A spin glass with local fields on the kagome lattice, repeating every 12 sites

The infinite kagome lattice consists of the integer points (x, y) with x and y not both even, with metric R² = x² + xy + y². Spins σ = ±1 have H = −Σ J σσ′ − Σ η σ, with bonds on the pairs at R² = 1. The couplings have periods (4,0) and (0,4). A cell's sites are a (1,0), b (3,0), c (0,1), d (1,1), e (2,1), f (3,1), g (1,2), h (3,2), i (0,3), j (1,3), k (2,3), l (3,3). Two letters name a bond, which may cross into the next cell. Unless listed, J = 1 and η = 0.

Sample 1: J = −1 on bf, cf, de, ef, eg, hl; η = −1 on k; η = −2 on f, h; η = 2 on c, j.
Sample 2: J = −1 on ac, ad, dg, eg, fh, ij; η = −1 on b, l; η = 1 on c; η = −2 on e; η = 2 on i.
Sample 3: J = −1 on ak, il; η = −1 on c, g; η = 1 on b; η = −2 on k.
Sample 4: J = −1 on cd, ef, hl; η = −1 on c; η = 1 on h; η = −2 on k, l; η = 2 on e.

Bound each sample's ground-state energy per cell, E₀, over all configurations of the infinite lattice.

Per cell, E = −S + 2W, where S is the sum of the strengths |J| and |η|, and W is that sum over the broken (positive) terms. A loop with a negative product of J, or a path [a…b] with a negative product of J and its two end fields, must break one of these terms. If such loops and paths are weighted so that those through each term add to at most its strength, their total weight is at most W. Those tried here repeat no letter, paths have at most 6 terms, and loops must close in the infinite lattice.

Sample 1 has S = 33. Its shortest candidates have 3 terms ([ch], [jk], cfh, hkl), and the best weights give W ≥ 3. Breaking ch, hk, jk in every cell would pay for these, but gives [cak] no break. Allowing up to 4, 5, 6 terms (11, 24, 67 candidates) gives 3, 4, 5.
The certificate puts weight 1 on cfh, hkl, [jk], [cdef], [fbegj]. So E₀ ≥ −33 + 2·5 = −23.
Setting σ = −1 only on f, h breaks ch, de, eg, hk, k (a single letter is a field), so W = 5 and E₀ = −23. The shortest loops and paths proved 60% of W. A ground state can break terms with spare strength only at zero density, and here these are ac, ad, aj, ak, bi, bl, dg, gi, ij, il, c, h.

Sample 2 has S = 31. Its shortest candidates have 3 terms ([bi], [il], cfh, gij), and the best weights give W ≥ 4. Breaking bi, cf, gi, il in every cell would pay for these, but gives [cde] no break. Allowing up to 4, 5, 6 terms (11, 27, 68 candidates) gives 5, 5, 6.
The certificate puts weight 1 on cfh, gij, [bi], [il], [cdge], adeblk. So E₀ ≥ −31 + 2·6 = −19.
Setting σ = −1 only on b, c, d, e, f breaks bi, bl, ch, ij, c, l, so W = 6 and E₀ = −19. The shortest loops and paths proved 67% of W. Strength is spare on ac, aj, bf, ef, hk, hl, jk, e.

Sample 3 has S = 29. Its shortest candidates have 3 terms (ajk, bil), and the best weights give W ≥ 2. Breaking aj, bi in every cell would pay for these, but gives [beg] no break. Allowing up to 4 terms (7 candidates) gives 3.
The certificate puts weight 1 on ajk, bil, [bfc]. So E₀ ≥ −29 + 2·3 = −23.
Setting σ = −1 on the whole cell breaks ak, il, b, so W = 3 and E₀ = −23. The shortest loops and paths proved 67% of W. Strength is spare on ac, ad, be, cd, ch, de, dg, ef, eg, fh, gi, gj, hk, hl, ij, kl, g, k.

Sample 4 has S = 32. Its shortest candidates have 3 terms ([ch], [hk], acd, bef, hkl), and the best weights give W ≥ 4. Breaking ac, be, hl, h in every cell would pay for these, but gives [cdak] no break. Allowing up to 4, 5, 6 terms (11, 28, 71 candidates) gives 4, 5, 6.
The certificate puts weight 1 on acd, bef, hkl, [ch], [egil], [edgjk]. So E₀ ≥ −32 + 2·6 = −20.
Setting σ = +1 only on d, e breaks ad, be, dg, eg, hl, h, so W = 6 and E₀ = −20. The shortest loops and paths proved 67% of W. Strength is spare on aj, ak, bi, bl, cf, fh, ij, k, l.

All this took 0.08 s.